Using the spin of an open shell in a 2-RDM bound: 5 electrons in 6 orbitals of the radical B=[C][SiH3]

The radical CH₄BSi (SMILES B=[C][SiH3]). Bond lengths in Å: B–C 1.36; C–Si 1.83. We keep 5 electrons in 6 atom-centred combinations of ROHF/cc-pVDZ orbitals of the doublet, and freeze the other 24. They are 1 = sp(B→C), 2 = sp(C→B), 3 = sp(C→Si), 4 = sp(Si→C), 5 = p(B), 6 = p(C).

H = Σ h_pq E_pq + ½ Σ (pq|rs)(E_pq E_rs − δ_qr E_ps), where E_pq = a_p†a_q + b_p†b_q, and a and b annihilate up and down electrons. Our bounds are for this finite model, defined by these rounded integrals, with h_pq = h_qp, (pq|rs) = (qp|rs) = (rs|pq) and all others zero. Repulsion integrals under 3 were replaced by their mean field. All energies are in millihartree.
h11 = −1720, h22 = −2471, h33 = −2444, h44 = −1396, h55 = −1499, h66 = −2221, h12 = −607, h13 = −24, h14 = −132, h23 = −28, h24 = −105, h34 = −385, h56 = −103
(11|11) = 640, (11|22) = 522, (11|33) = 356, (11|44) = 210, (11|55) = 499, (11|66) = 390, (22|22) = 883, (22|33) = 579, (22|44) = 285, (22|55) = 377, (22|66) = 623, (33|33) = 776, (33|44) = 394, (33|55) = 271, (33|66) = 577, (44|44) = 436, (44|55) = 177, (44|66) = 312, (55|55) = 494, (55|66) = 309, (66|66) = 587
(12|12) = 12, (13|13) = 26, (15|15) = 74, (16|16) = 7, (23|23) = 21, (24|24) = 9, (26|26) = 89, (34|34) = 20, (35|35) = 4, (36|36) = 65, (46|46) = 8, (56|56) = 7
(11|12) = 16, (11|13) = −54, (11|14) = −5, (11|23) = −30, (11|24) = 33, (11|34) = 4, (22|12) = −4, (22|13) = 5, (22|14) = −5, (22|23) = −50, (22|24) = 62, (22|34) = −6, (22|56) = −8, (33|12) = −18, (33|13) = 78, (33|23) = −14, (33|24) = 14, (33|34) = 26, (33|56) = −23, (44|12) = −3, (44|13) = 33, (44|23) = −4, (44|24) = −18, (44|34) = 29, (44|56) = −4, (55|13) = −41, (55|14) = −3, (55|23) = −13, (55|24) = 21, (55|34) = 5, (55|56) = −6, (66|12) = −6, (66|13) = 30, (66|23) = −3, (66|24) = 28, (66|34) = 12, (66|56) = −12
(12|13) = −9, (12|56) = 6, (13|24) = −3, (13|34) = 3, (13|56) = −5, (14|34) = 3, (15|16) = 13, (15|25) = 3, (15|26) = 26, (15|35) = −13, (15|36) = 7, (15|46) = 5, (16|26) = 10, (16|35) = −4, (16|36) = 10, (16|46) = 3, (23|24) = −7, (24|34) = −5, (26|35) = −10, (26|36) = 42, (26|46) = 10, (35|36) = −10, (36|46) = 10

How cheaply can we narrow the window on the energy E of the lowest doublet, and how much comes from its spin alone? The variational 2-RDM (two-electron reduced density matrix) lower bound, or bootstrap, is a semidefinite program. Its unknowns are the one- and two-body moments (expectation values), and it minimizes ⟨H⟩ under conditions that the true state meets. The moments that it finds, the minimizer, need not be those of any state. They can be taken real, and averaged over spin rotations and the changes of orbitals' signs that leave H unchanged. For an open shell, averaging over rotations makes the program smaller but the bound weaker. We start with the sum rules ⟨N⟩ = 5, ⟨E_pq N⟩ = 5⟨E_pq⟩ and ⟨S²⟩ = ¾, and with ⟨O†O⟩ ≥ 0 for every O that removes two electrons (the P condition), adds two (Q) or moves one (G). Our plan from the start is to take the state with Sz = S in place of the average over rotations. In the first step we compare that with some cheap conditions, and then we set a target for the gap. At each later step we try further conditions, going on to larger ones, up to a limit, if none gains much. We shortlist them by their results, and from that list keep the cheapest that meets the target, or else the cheapest that gains at least three quarters as much as the best.

For orbital 1, say, α1 = a1†a1, β1 = b1†b1, α1′ = 1 − α1, and S1 is its spin. A configuration lists the number of electrons in each orbital. The upper bound comes from a trial state, here the lowest doublet eigenvector, at −7990.64. Its main configurations, with their weights rounded down, are 111101 18.9%, 112001 14.4%, 021101 9.5%, 111110 7.6%, 112010 7.4%, 022001 6.3%. Numbers are computed in floating point unless they are called proved. Proved bounds are rounded outwards. Unproved energies and gains can be off by 1 in their last digit, as we round them so that they add up. Working uses the printed numbers, an expectation value given without working uses the unrounded moments, and a 0 may be a small number rounded.

Step 1. P, Q and G give −7997.74, which leaves a gap of 7.10. We show a few of the moments, rounded, in units of 10⁻⁴. We mostly pick ones that differ a lot from the trial state's, or that a test below depends on.
moment | meaning | trial state | minimizer
S1·S5 | spin correlation of sp(B→C) and p(B) | 51 | 117
S1·S6 | spin correlation of sp(B→C) and p(C) | −89 | −177
S2·S5 | spin correlation of sp(C→B) and p(B) | −51 | −121
S2·S6 | spin correlation of sp(C→B) and p(C) | 95 | 200
S3·S6 | spin correlation of sp(C→Si) and p(C) | 163 | 242
E32 | an electron from sp(C→B) to sp(C→Si) | −469 | −445
E62E63 | electrons from sp(C→B) to p(C) and from sp(C→Si) to p(C) | −129 | −237
Against the trial state, the minimizer changes the terms of H that move no electrons by −7.7. Among the others, it saves most on moving an electron from sp(C→B) to sp(C→Si) (−1.8), then two electrons from sp(C→B) and sp(C→Si) to p(C) (−0.9), then a pair from sp(C→Si) to p(C) (−0.6).

In this step we search separately for inequalities that involve the total spin, and reserve up to two numbered tests for them, even if other kinds of test promise more. To find the other numbered tests, we scan thousands of simple inequalities and equations at the minimizer, and pick a few that it breaks, favouring short ones with a large estimated gain. For contrast, we sometimes add one that it meets.

(1) Let T = S5 + S6, the spin of p(B) and p(C), and R = S − T. They must couple to spin ½, so T·S = ½(S² + T² − R²) is 0 if T² = 0, and otherwise has these ranges: T² = ¾, −¼ to ¾; T² = 2, −½ to 1. So T² − T·S ≥ 0.
⟨T·R⟩ = ⟨S1·S5 + S2·S5 + S3·S5 + S4·S5 + S1·S6 + S2·S6 + S3·S6 + S4·S6⟩ = 117 + (−121) + (−6) + 1 + (−177) + 200 + 242 + (−263) = −7
With T·S = T² + T·R, ⟨T² − T·S⟩ = ⟨−T·R⟩ = 7, so it holds. The trial state gives 23.5.

Erdahl's T1 condition is ⟨O†O + OO†⟩ ≥ 0 for any sum O of products of three annihilators. The three-body terms cancel. T2 is like T1, but for products of a creator followed by two annihilators. Braces limit O to some orbitals. Three sets in braces give the orbitals for each of O's three factors.
A condition's cost is its number of Lagrange multipliers: one for an equation or inequality, and r(r + 1)/2 for each spin block with r rows, which makes 2034 for P, Q and G. Its least eigenvalue is that of its matrix at the current minimizer, in the moments' units, with a row for each distinct product of operators. Its gain is the rise in the bound when we add it and solve again.
Instead of averaging over rotations, we can take the member |ψ⟩ of the multiplet with Sz = S. Its up and down moments are then separate unknowns, the sum rules say that N↑ − 3, N↓ − 2 and S₊ = Σ a_p†b_p annihilate it, and each block has one change in Sz instead of one spin.
To search for good orbitals for a type of condition, we estimate the gains of many choices, solve with up to three of the most promising, and list the best. Other candidates may just take the orbitals of a numbered test. In all we solve with 13 conditions, and list 5.
condition | cost | least eigenvalue | gain
T1 on {2,3}{5,6}{1,2,4} | 308 | −36 | 1.57
T2 on {5,6}†{1,3}{1,2,3,4} | 355 | −25 | 0.70
T2 on {1,2,3} | 423 | −8.9 | 0.09
T1 on {1,2,3,4,6} | 875 | −38 | 2.29
P, Q and G for Sz = S | 5772 | – | 4.38
Taking Sz = S gains most in this table, but we put a low cap on the others' cost. Adding all of T1 instead would gain 4.75 at a cost of 2695. As planned, we take Sz = S from now on, and the gap falls to 2.72. We set a target of 0.5.

Step 2.
moment | meaning | trial state | minimizer
α3 − β3 | spin density of sp(C→Si) | 243 | 267
α6 − β6 | spin density of p(C) | 6801 | 6749
S2·S4 | spin correlation of sp(C→B) and sp(Si→C) | −24 | 11
S3·S4 | spin correlation of sp(C→Si) and sp(Si→C) | −3713 | −3752
E32 | an electron from sp(C→B) to sp(C→Si) | −469 | −445

The negative eigenvalues of the whole T1 matrix, over spin orbitals, add up to −539 in those units, with most weight on products of the orbitals 346 (9%), 126 (7%), 246 (5%) and 125 (5%). Those of T2 add up to −3114, led by 6†34 (2%), 3†36 (2%), 3†24 (2%) and 3†34 (2%).

(2) In a doublet, the spins of p(B) and p(C) are correlated equally along every axis, since 3 S5z S6z − S5·S6 has spin 2, which can't couple ½ to ½.
⟨3 S5z S6z − S5·S6⟩ = ⟨½ α5α6 − ½ β5α6 − ½ α5β6 + a5†b6†b5a6 + ½ β5β6⟩ = ½(11) − ½(7) − ½(30) + 3 + ½(7) = −6.5, which is impossible.

(3) This tests the amplitude for moving an electron from sp(C→Si) to sp(Si→C) with the T1 operators u = a3a4b6, v = a1a2b6 and w = a3b3a6, writing (u,v) for ⟨u†v + vu†⟩.
(u,u) = ⟨α3α4β6 + α3′α4′β6′⟩ = ⟨1 − α3 − α4 − β6 + α3α4 + α3β6 + α4β6⟩ = 10000 − 6754 − 3276 − 48 + 39 + 19 + 23 = 3
(v,v) = ⟨α1α2β6 + α1′α2′β6′⟩ = ⟨1 − α1 − α2 − β6 + α1α2 + α1β6 + α2β6⟩ = 10000 − 4321 − 5648 − 48 + 8 + 18 + 22 = 31
(w,w) = ⟨α3β3α6 + α3′β3′α6′⟩ = ⟨1 − α3 − β3 − α6 + α3β3 + α3α6 + β3α6⟩ = 10000 − 6754 − 6487 − 6796 + 4086 + 4535 + 4290 = 2874
(u,v) = ⟨a3†a4†a2a1⟩ = −15
(u,w) = ⟨−a4†b6†b3a6⟩ = −156
(v,w) = 0
For O = 19u + 7v + w, (O,O) = 361(3) + 49(31) + 2874 + 266(−15) + 38(−156) + 14(0) = −4442, which is impossible. The trial state gives 2505.

T2′ extends T2 by letting each of its two squares add its own single annihilators, on any of the same orbitals, to O. We can ask that a few orbitals have a positive reduced density matrix, with only the electron numbers and spins that the other orbitals can complete. Its higher moments are new unknowns, shared with any other condition on those orbitals. Spin-resolved P, Q and G count only the part of O|ψ⟩ whose spin equals its Sz = M ≥ 0. With O′ = [S₊, O] and O″ = [S₊, O′], its squared norm is ⟨O†O⟩ − ⟨O′†O′⟩/(2M + 2) + ⟨O″†O″⟩/(2(2M + 2)(2M + 3)). The quadrupole sum rules say that all two-body operators of spin 2 have zero expectation in a doublet.
We solve with 15 conditions, and list 10.
condition | cost | least eigenvalue | gain
T2 on {2,3,4}†{3}{6} | 102 | −7.1 | 0.02
T2 on {5,6} | 116 | −2.4 | 0.00
quadrupole sum rules | 120 | – | 0.38
T2′ on {5,6} | 216 | −2.4 | 0.00
density matrix of {3,4,6} | 218 | – | 0.27
T1 on {6}{1,3}{2,3,4} | 302 | −17 | 0.55
spin-resolved Q | 786 | −3.8 | 0.00
spin-resolved P | 786 | −12 | 0.20
T1 on {3,4}{3,4,6}{1,2,4,6} | 1048 | −27 | 0.76
spin-resolved G | 3294 | −23 | 0.65
We keep T1 on {3,4}{3,4,6}{1,2,4,6}, and the gap falls to 1.96.

Step 3.
moment | meaning | trial state | minimizer
α1 − β1 | spin density of sp(B→C) | −40 | −68
α2 − β2 | spin density of sp(C→B) | 70 | 105
S1·S2 | spin correlation of sp(B→C) and sp(C→B) | −3966 | −4003
S2·S6 | spin correlation of sp(C→B) and p(C) | 95 | 134
E32 | an electron from sp(C→B) to sp(C→Si) | −469 | −458

The negative eigenvalues of T1 add up to −314, led by 126 (7%), 346 (5%), 345 (4%) and 125 (4%). Those of T2 add up to −1784, led by 6†34 (2%), 5†12 (2%), 4†12 (2%) and 1†12 (2%).

(4) This tests the amplitude for moving two electrons from sp(B→C) and sp(C→B) to p(B) and p(C) with the T1 operators u = a1a2a3 and v = a3a5a6.
(u,u) = ⟨α1α2α3 + α1′α2′α3′⟩ = ⟨1 − α1 − α2 − α3 + α1α2 + α1α3 + α2α3⟩ = 4
(v,v) = ⟨α3α5α6 + α3′α5′α6′⟩ = ⟨1 − α3 − α5 − α6 + α3α5 + α3α6 + α5α6⟩ = 3
(u,v) = ⟨a5†a6†a2a1⟩ = −6
For O = u + v, (O,O) = 4 + 3 + 2(−6) = −5, which is impossible. The trial state gives 0.2.

We solve with 22 conditions, and list 12. From a long list like this one we also drop some at random, but never the best of all.
condition | cost | least eigenvalue | gain
(4) with any coefficients | 3 | −2.5 | 0.04
T2 on {1,2} | 116 | 4.1 | 0.00
quadrupole sum rules | 120 | – | 0.13
T1 on {3}{1,5}{2,6} | 176 | −2.5 | 0.04
density matrix of {1,2,3} | 218 | – | 0.30
T1 on {1,2,4,6} | 620 | −8.5 | 0.08
spin-resolved Q | 786 | −0.30 | 0.00
spin-resolved P | 786 | −5.5 | 0.13
T2 on {1,3,4}†{1,3}{2,3} | 1020 | −6.0 | 0.02
T2 on {3,4,5,6}†{6}{1,4,5,6} | 1796 | −6.2 | 0.04
T1 on {2,3,6}{1,2,4,6}{1,3,4,6} | 2462 | −10 | 0.44
spin-resolved G | 3294 | −8.4 | 0.34
We keep T1 on {2,3,6}{1,2,4,6}{1,3,4,6}, and the gap falls to 1.52.

Step 4. The unit is now 10⁻⁵.
moment | meaning | trial state | minimizer
α2 − β2 | spin density of sp(C→B) | 701 | 867
α3 − β3 | spin density of sp(C→Si) | 2426 | 2662
S1·S2 | spin correlation of sp(B→C) and sp(C→B) | −39658 | −39903
S1·S6 | spin correlation of sp(B→C) and p(C) | −887 | −1144
E32 | an electron from sp(C→B) to sp(C→Si) | −4690 | −4533
Against the trial state, the minimizer changes the terms of H that move no electrons by −1.71. Among the others, it saves most on moving an electron from sp(C→B) to sp(C→Si) (−0.49), then a pair from sp(B→C) to p(B) (−0.33), then two electrons from sp(C→B) and sp(C→Si) to p(C) (−0.18).

The negative eigenvalues of T1 add up to −2254, led by 235 (5%), 146 (5%), 346 (5%) and 356 (5%). Those of T2 add up to −13724, led by 6†34 (2%), 5†12 (2%), 4†35 (2%) and 3†46 (2%).

(5) In a doublet, the spins of sp(B→C) and sp(C→B) are correlated equally along every axis, since S1·S2 − 3 S1z S2z has spin 2, which can't couple ½ to ½.
⟨S1·S2 − 3 S1z S2z⟩ = ⟨−½ α1α2 + ½ β1α2 + ½ α1β2 − a1†b2†b1a2 − ½ β1β2⟩ = −½(99) + ½(26982) + ½(26336) − 26605 − ½(26) = −8.5, which is impossible.

(6) This tests the amplitude for moving two electrons from sp(B→C) and sp(C→B) to p(B) and p(C) with the T1 operators u = a1a2a3, v = a3a5a6 and w = a1a2a4.
(u,u) = ⟨α1α2α3 + α1′α2′α3′⟩ = ⟨1 − α1 − α2 − α3 + α1α2 + α1α3 + α2α3⟩ = 35
(v,v) = ⟨α3α5α6 + α3′α5′α6′⟩ = ⟨1 − α3 − α5 − α6 + α3α5 + α3α6 + α5α6⟩ = 41
(w,w) = ⟨α1α2α4 + α1′α2′α4′⟩ = ⟨1 − α1 − α2 − α4 + α1α2 + α1α4 + α2α4⟩ = 41
(u,v) = ⟨a5†a6†a2a1⟩ = −61
(u,w) = ⟨−a4†a3 + a4†a3α1 + a4†a3α2⟩ = 21
(v,w) = 0
For O = 7u + 6v − 2w, (O,O) = 49(35) + 36(41) + 4(41) + 84(−61) − 28(21) − 24(0) = −2357, which is impossible. The trial state gives 248.

We solve with 19 conditions, and list 12.
condition | cost | least eigenvalue | gain
(6) alone | 1 | – | 0.03
quadrupole sum rules | 120 | – | 0.12
density matrices of all pairs | 390 | – | 0.00
T1 on {1,5}{2,6}{3,4} | 672 | −26 | 0.03
spin-resolved P | 786 | −53 | 0.10
spin-resolved Q | 786 | −3.4 | 0.01
T1 on {2,5,6}{3,5,6}{1,2,3,6} | 2090 | −80 | 0.26
T2 on {1,2,3,4,6}†{4}{2,3,5} | 2310 | −54 | 0.07
T1 on {1,2,3,5,6} | 2660 | −88 | 0.35
spin-resolved G | 3294 | −63 | 0.23
T2 on {3,4,5,6}†{5,6}{3,4,5,6} | 5112 | −23 | 0.01
all of T1 | 8610 | −145 | 1.18
We keep all of T1, and the gap falls to 0.34.

That meets the target. All three spin-resolved conditions and the quadrupole sum rules, in place of our additions, would leave 1.69. Leaving out each addition in turn would lose 0.00, 0.00 and 1.18. So T1 on {2,3,6}{1,2,4,6}{1,3,4,6}, the costliest that the target can spare, could now be dropped, which would save 2462 and leave a gap of 0.34. For comparison, P, Q and G for Sz = S would leave 0.02 with all of T2′ at a cost of 109632.

For the conditions that we kept, the Lagrange multipliers write H as a constant plus terms with nonnegative expectation values (a sum-of-squares certificate, too long to print). Rounding them and the trial state, checking in exact arithmetic and rounding the result outwards proves −7990.99 ≤ E ≤ −7990.64.
Evaluating the certificate in the trial state shows where the remaining gap is, rounded so as to add up: 0.04 in P, 0.15 in G and 0.15 in all of T1. The other conditions have under 0.01 each.